Closed-walk bounds for the Γ-matrix Kitaev model on the kagome lattice with centred triangles, K = (3, 1)

Eight-level systems, each with seven anticommuting Hermitian matrices Γ that square to 1, sit on the infinite kagome lattice with centred triangles. Its 2D cell has five sites (A1 to A3, B1, B2), and A2(0,1) is A2 shifted by (0,1) cells. Each cell's twelve bonds form two symmetry classes:
class 1, K₁ = 3: A1–A2, A1–A2(0,1), A1–A3, A1–A3(−1,1), A2–A3, A2–A3(−1,0) (making a connected net)
class 2, K₂ = 1: A1–B1, A1–B2(0,1), A2–B1, A2–B2, A3–B1, A3–B2(1,0) (spokes, making a connected net)
A site uses a different Γ for each of its bonds in H = Σ K ΓᵢΓⱼ. Bound the ground-state energy per site, e, without assuming a flux sector.

Bounds are rounded outwards (lower ones down, upper ones up). Gaps come from the printed bounds.

Kitaev's mapping turns H into free Majorana fermions with conserved bond signs uᵢⱼ = −uⱼᵢ = ±1. For the best signs, e = −⟨|ε|⟩/2, averaged over the eigenvalues ε of Mᵢⱼ = iKuᵢⱼ. Row sums show |ε| ≤ 14. The moments μₙ = ⟨εⁿ⟩ count closed walks, and odd loops cancel against their reverses. Let w₁, w₂ be the mean product of iu around these loops, from −1 (π flux) to 1:
w₁: A1–A2–A3–B1, six squares a cell
w₂: A1–A3–A2(1,0)–A1(1,0)–A3(0,1)–A2(0,1), one hexagon a cell
With ΣK² = 38 at A1 and 3 at B1,
  μ₂ = 24
  μ₄ = 7716/5 + (432/5)w₁
  μ₆ = 586656/5 + (56376/5)w₁ + (8748/5)w₂
  μ₈ = 48080796/5 + (6381504/5)w₁ + (2029536/5)w₂ + (2153952/5)v
where −1 ≤ v ≤ 1 averages the 99 further loops a cell that 8 steps can trace.

Cauchy–Schwarz gives e ≥ −√μ₂/2 ≥ −2.4495. An even polynomial that touches t = |ε| from above at 3 and 9 uses more:
  124659 + 19035t² − 207t⁴ + t⁶ − 93312t = (t − 3)²(t − 9)²(171 + 24t + t²) ≥ 0.
Averaging gives 93312⟨|ε|⟩ ≤ 1896939/5 − (33048/5)w₁ + (8748/5)w₂, which is at most 387747, at w₁ = −1 and w₂ = 1. So e ≥ −4787/2304 > −2.0777.

For a trial sector, take u = 1 along each bond as listed, but −1 on A2–A3(−1,0), A2–B1, A1(0,1)–A2(0,2), A2(0,1)–B1(0,1) and A2(0,1)–B2(0,1), repeated by (1,0) and (1,−2). Then w₁ = −1 and w₂ = 1, and this sector has μ₄ = 7284/5 and μ₆ = 539028/5. Hölder's inequality gives e ≤ −√(μ₂³/μ₄)/2 ≤ −1.5402, and polynomials under |ε| of degree 8 and 60 give −1.7815 and −1.8732. An uncertified band sum is −1.8822.

Any even polynomial above |ε| on [0, 14] bounds e from below once every loop is given its worst flux. A linear program picks one of each degree, and Sturm's theorem checks it. An entry keeps the bound of an earlier polynomial, of the same or a lower degree, where that is higher. The last two columns describe the uncertified optimum, and like the gap they use the loop relations.
degree | loop types | e ≥ | with loop relations | relative gap to −1.8732 | touches at t | w₁, w₂
2 | 0 | −2.4495 | −2.4495 | 31% | 4.9 | –
4 | 1 | −2.3121 | −2.3121 | 23% | 4.3, 14.0 | −1
6 | 2 | −2.0709 | −2.0709 | 11% | 2.6, 8.7 | −1, 1
8 | 16 | −2.0649 | −2.0585 | 9.9% | 2.5, 8.6, 14.0 | −1, 1
10 | 101 | −2.0325 | −1.9931 | 6.4% | 1.9, 6.4, 9.3 | −1, 1
The 1021 loop relations at degree 10 are among the linear inequalities that follow when two loops' signs fix that of a third.

The best lower bound is the table's entry for degree 10 with loop relations, from a separate polynomial that isn't printed. So −1.9931 ≤ e ≤ −1.8732. The 0.1199 between the bounds is too wide for this energy argument to fix the sign of w₁ or w₂.